Testing the correlations of five spins 1/2

Let Cᵢⱼ = 4⟨Sᵢ·Sⱼ⟩, with ħ = 1. Does any state have these values?
  (a) C₁₂ = −0.7, C₁₃ = −1.2, C₁₄ = −1.2, C₁₅ = −0.5, C₂₃ = 0.2, C₂₄ = −0.4, C₂₅ = −1.2, C₃₄ = −0.7, C₃₅ = −1.1, C₄₅ = −1.1
  (b) C₁₂ = −0.5, C₁₃ = −0.5, C₁₄ = −2, C₁₅ = −0.6, C₂₃ = −0.6, C₂₄ = −0.1, C₂₅ = −0.7, C₃₄ = 0.1, C₃₅ = −0.8, C₄₅ = −0.5
  (c) C₁₂ = −1.2, C₁₃ = −0.9, C₁₄ = −0.2, C₁₅ = −0.2, C₂₃ = −0.1, C₂₄ = −1.6, C₂₅ = −1, C₃₄ = −0.6, C₃₅ = −1.9, C₄₅ = −0.4
  (d) C₁₂ = −1.8, C₁₃ = 0, C₁₄ = 0, C₁₅ = 0, C₂₃ = −1.2, C₂₄ = 0, C₂₅ = 0, C₃₄ = −0.9, C₃₅ = −0.9, C₄₅ = −1.2

(a) Each lies in a pair's range, [−3, 1]. The total spin S of a group fixes Σ Sᵢ·Sⱼ over its pairs at [S(S+1) − Σ s(s+1)]/2, and two groups with largest spins a ≥ b have a scalar product of at least −b(a + 1). So sums of C have floors, which the tables test on each group of sites.

For three sites, the sum over all pairs is at least 4·(3/4 − 3·(3/4))/2, at S = 1/2. The sum from each site in turn to the rest, such as C₁₂ + C₁₃, is at least 4·(−1/2)·2.
sites | all pairs ≥ −3 | each site with the rest ≥ −4
1 2 3 | −1.7 | −1.9, −0.5, −1
1 2 4 | −2.3 | −1.9, −1.1, −1.6
1 2 5 | −2.4 | −1.2, −1.9, −1.7
1 3 4 | −3.1 | −2.4, −1.9, −1.9
1 3 5 | −2.8 | −1.7, −2.3, −1.6
1 4 5 | −2.8 | −1.7, −2.3, −1.6
2 3 4 | −0.9 | −0.2, −0.5, −1.1
2 3 5 | −2.1 | −1, −0.9, −2.3
2 4 5 | −2.7 | −1.6, −1.5, −2.3
3 4 5 | −2.9 | −1.8, −1.8, −2.2

So no state has them: C₁₃ + C₁₄ + C₃₄ = −1.2 − 1.2 − 0.7 = −3.1 is 3.3% beyond its floor.

(b) Each lies in a pair's range, [−3, 1].

sites | all pairs ≥ −3 | each site with the rest ≥ −4
1 2 3 | −1.6 | −1, −1.1, −1.1
1 2 4 | −2.6 | −2.5, −0.6, −2.1
1 2 5 | −1.8 | −1.1, −1.2, −1.3
1 3 4 | −2.4 | −2.5, −0.4, −1.9
1 3 5 | −1.9 | −1.1, −1.3, −1.4
1 4 5 | −3.1 | −2.6, −2.5, −1.1
2 3 4 | −0.6 | −0.7, −0.5, 0
2 3 5 | −2.1 | −1.3, −1.4, −1.5
2 4 5 | −1.3 | −0.8, −0.6, −1.2
3 4 5 | −1.2 | −0.7, −0.4, −1.3

So no state has them: C₁₄ + C₁₅ + C₄₅ = −2 − 0.6 − 0.5 = −3.1 is 3.3% beyond its floor.

(c) Each lies in a pair's range, [−3, 1].

sites | all pairs ≥ −3 | each site with the rest ≥ −4
1 2 3 | −2.2 | −2.1, −1.3, −1
1 2 4 | −3 | −1.4, −2.8, −1.8
1 2 5 | −2.4 | −1.4, −2.2, −1.2
1 3 4 | −1.7 | −1.1, −1.5, −0.8
1 3 5 | −3 | −1.1, −2.8, −2.1
1 4 5 | −0.8 | −0.4, −0.6, −0.6
2 3 4 | −2.3 | −1.7, −0.7, −2.2
2 3 5 | −3 | −1.1, −2, −2.9
2 4 5 | −3 | −2.6, −2, −1.4
3 4 5 | −2.9 | −2.5, −1, −2.3

For four sites, the sum over all pairs is at least 4·(0 − 4·(3/4))/2, at S = 0. The sum from each site in turn to the rest, such as C₁₂ + C₁₃ + C₁₄, is at least 4·(−1/2)·(5/2). The three ways of splitting them into two pairs give sums such as C₁₃ + C₁₄ + C₂₃ + C₂₄, of at least 4·(−1)·2.
sites | all pairs ≥ −6 | each site with the rest ≥ −5 | two against two ≥ −8
1 2 3 4 | −4.6 | −2.3, −2.9, −1.6, −2.4 | −2.8, −2.1, −4.3
1 2 3 5 | −5.3 | −2.3, −2.3, −2.9, −3.1 | −2.2, −3.4, −5
1 2 4 5 | −4.6 | −1.6, −3.8, −2.2, −1.6 | −3, −3.4, −2.8
1 3 4 5 | −4.2 | −1.3, −3.4, −1.2, −2.5 | −2.9, −2.1, −3.4
2 3 4 5 | −5.6 | −2.7, −2.6, −2.6, −3.3 | −5.1, −2.1, −4

For five sites, the sum over all pairs is at least 4·(3/4 − 5·(3/4))/2, at S = 1/2. The sum from each site in turn to the rest, such as C₁₂ + C₁₃ + C₁₄ + C₁₅, is at least 4·(−1/2)·3.
sites | all pairs ≥ −6 | each site with the rest ≥ −6
1 2 3 4 5 | −8.1 | −2.5, −3.9, −3.5, −2.8, −3.5

So no state has them: C₁₂ + C₁₃ + C₁₄ + C₁₅ + C₂₃ + C₂₄ + C₂₅ + C₃₄ + C₃₅ + C₄₅ = −1.2 − 0.9 − 0.2 − 0.2 − 0.1 − 1.6 − 1 − 0.6 − 1.9 − 0.4 = −8.1 is 35% beyond its floor.

(d) Each lies in a pair's range, [−3, 1].

sites | all pairs ≥ −3 | each site with the rest ≥ −4
1 2 3 | −3 | −1.8, −3, −1.2
1 2 4 | −1.8 | −1.8, −1.8, 0
1 2 5 | −1.8 | −1.8, −1.8, 0
1 3 4 | −0.9 | 0, −0.9, −0.9
1 3 5 | −0.9 | 0, −0.9, −0.9
1 4 5 | −1.2 | 0, −1.2, −1.2
2 3 4 | −2.1 | −1.2, −2.1, −0.9
2 3 5 | −2.1 | −1.2, −2.1, −0.9
2 4 5 | −1.2 | 0, −1.2, −1.2
3 4 5 | −3 | −1.8, −2.1, −2.1

sites | all pairs ≥ −6 | each site with the rest ≥ −5 | two against two ≥ −8
1 2 3 4 | −3.9 | −1.8, −3, −2.1, −0.9 | −1.2, −3.9, −2.7
1 2 3 5 | −3.9 | −1.8, −3, −2.1, −0.9 | −1.2, −3.9, −2.7
1 2 4 5 | −3 | −1.8, −1.8, −1.2, −1.2 | 0, −3, −3
1 3 4 5 | −3 | 0, −1.8, −2.1, −2.1 | −1.8, −2.1, −2.1
2 3 4 5 | −4.2 | −1.2, −3, −2.1, −2.1 | −1.8, −3.3, −3.3

sites | all pairs ≥ −6 | each site with the rest ≥ −6
1 2 3 4 5 | −6 | −1.8, −3, −3, −2.1, −2.1

All pass, which alone proves nothing. They belong to the mixture of 40% (2,3)(4,5)↑₁, 30% (1,2)(3,5)↑₄ and 30% (1,2)(3,4)↑₅, where (i,j) is a singlet and an arrow a fully polarized spin.